19 strictly correlated electrons in a power-law cloud

In continuous three-dimensional space, 19 electrons have a density ρ ∝ (1 + r²/4)⁻⁵. Pairs at distance d repel with w = 1/d. V is the least mean repulsion of any plan, a joint distribution of the 19 positions with density ρ.

Bounds on V and on integrals are rounded outwards (lower ones down, upper ones up), and percentages come from the printed numbers unless stated otherwise. The tangent's constant term is rounded down.

For a closed-form bound, project each position stereographically to a unit vector X in four dimensions, with r = 1.1 on the equator. Then 1/d = cc′/|X − X′| for c² = 2.2/(1.21 + r²). By its tangent in |X − X′|² near 1.45², 1/|X − X′| is at least 0.7064 + 0.328 X·X′. The pair sums are squares of Σc and ΣcX less self-terms, and a mean square is at least the squared mean. With ∫ρc ≥ 16.98, ∫ρc² ≤ 16.18 and |∫ρcX| ≥ 0.82, this gives V ≥ ½[0.7064(16.98² − 16.18) + 0.328(0.82² − 16.18)] ≥ 93.

Upper bounds. The mean number N(r) within r is 1, 2, … at r = 0.448, 0.582, 0.686, 0.777, 0.860, 0.941, 1.02, 1.10, 1.18, 1.26, 1.35, 1.45, 1.56, 1.68, 1.83, 2.01, 2.26, 2.70. Cut ρ into 1900 thin shells of equal weight, deal them into 100 equally likely configurations, optimize each one's angles and rotate it at random. Placing electrons at N(r) = t, 1 + t, 2 + t, … for 0 < t < 1 gives V ≤ 101.138, the zigzag t, 2 − t, 2 + t, 4 − t, 4 + t, … gives 101.042, and annealing the deal gives 101.007 (10 s).

Lower bounds. Suppose w ≥ g = u(r) + u(r′) + Σ_{l≤L} K_l(r, r′) P_l(cos θ) at all radii and mutual angles θ, where each kernel K_l is positive semidefinite. Summed over all pairs and self-pairs, its term is a sum of squared multipole moments, which average at least those of ρ (zero for l > 0). So V ≥ 18∫ρu + ½∬ρρK₀ − ½Σ∫ρK_l(r, r). A semidefinite program finds g in 20 radial splines, and interval arithmetic checks it everywhere, lowering it slightly where needed. Gaps to the best plan are relative to its repulsion:
L | unknowns | V ≥ | gap | time | g at r = r′ = 1.2
0 | 210 | 72.470 | 28% | 4 s | 0.417
1 | 420 | 94.338 | 6.6% | 9 s | 0.588 + 0.258 cos θ
2 | 630 | 98.777 | 2.2% | 14 s | 0.642 + 0.342 cos θ + 0.117 P₂
3 | 840 | 100.564 | 0.44% | 21 s | 0.679 + 0.412 cos θ + 0.198 P₂ + 0.073 P₃
4 | 1050 | 100.898 | 0.11% | 23 s | 0.696 + 0.445 cos θ + 0.242 P₂ + 0.106 P₃ + 0.030 P₄
6 | 1470 | 100.907 | 0.099% | 38 s | 0.701 + 0.455 cos θ + 0.257 P₂ + 0.120 P₃ + 0.042 P₄ + 0.008 P₅
Terms of g under 0.0005 in size are left out.

So 100.907 ≤ V ≤ 101.007. What follows is uncertified. In the best plan, multipole fluctuations account for 8% of the unrounded gap (l = 1), 12% (l = 2), 13% (l = 3), 3% (l = 4) and 3% (l = 5). The rest is any other l, w − g on the plan's pairs, and discretization.

The bound's derivative approximates the Kantorovich potential v = δV/δρ; a trap −v would balance the repulsion. The last three columns are averages over the best plan, for an electron at r and for the count within r:
r | N(r) | ρ | v − v(3.8) | r² × outward force | distance to nearest neighbour | count's variance
0.25 | 0.19 | 2.9 | 11.5 | 0.16 | 0.80 | 0.2
0.37 | 0.59 | 2.6 | 11.2 | 0.47 | 0.82 | 0.2
0.64 | 2.53 | 1.9 | 9.99 | 2.07 | 0.83 | 0.6
0.82 | 4.51 | 1.4 | 9.04 | 3.66 | 0.86 | 0.3
0.98 | 6.50 | 1.1 | 8.16 | 5.26 | 0.90 | 1.2
1.1 | 8.01 | 0.82 | 7.51 | 6.49 | 0.94 | 0.9
1.3 | 10.40 | 0.53 | 6.47 | 8.45 | 1.0 | 0.7
1.5 | 12.46 | 0.33 | 5.52 | 10.17 | 1.1 | 0.8
1.7 | 14.14 | 0.20 | 4.67 | 11.56 | 1.2 | 0.6
2.1 | 16.40 | 0.075 | 3.26 | 13.61 | 1.4 | 0.5
3 | 18.38 | 0.0085 | 1.15 | 15.90 | 2.1 | 0.2
3.8 | 18.81 | 0.0015 | 0 | 16.73 | 2.9 | 0.2

How closely the rounded series for g follow w at r = r′ = 1.2:
θ | w | L = 1 | L = 2 | L = 4 | L = 6
15° | 3.192 | 0.837 | 1.078 | 1.449 | 1.501
30° | 1.610 | 0.811 | 1.011 | 1.268 | 1.294
45° | 1.089 | 0.770 | 0.913 | 1.040 | 1.046
60° | 0.833 | 0.717 | 0.798 | 0.833 | 0.832
75° | 0.684 | 0.655 | 0.684 | 0.682 | 0.683
90° | 0.589 | 0.588 | 0.584 | 0.586 | 0.588
105° | 0.525 | 0.521 | 0.507 | 0.525 | 0.525
120° | 0.481 | 0.459 | 0.456 | 0.481 | 0.481
150° | 0.431 | 0.365 | 0.419 | 0.428 | 0.431
180° | 0.417 | 0.330 | 0.417 | 0.417 | 0.417

Each program's dual is a relaxed pair distribution. In any plan 19 + 2⟨Σ_{i<j} P_l(cos θ)⟩ is a mean square, but these distributions need to keep it nonnegative only for l ≤ L:
l | L = 1 | L = 2 | L = 4 | L = 6 | plan
1 | 0.1 | 0.1 | 0.3 | 0.3 | 0.6
2 | −146 | 0.9 | 0.6 | 0.6 | 0.8
3 | 45 | −140 | 2.0 | 1.5 | 1.1
4 | 135 | 135 | 10 | 12 | 12
5 | −11 | 6 | −11 | 1.1 | 2.0
6 | −69 | 106 | 80 | 66 | 68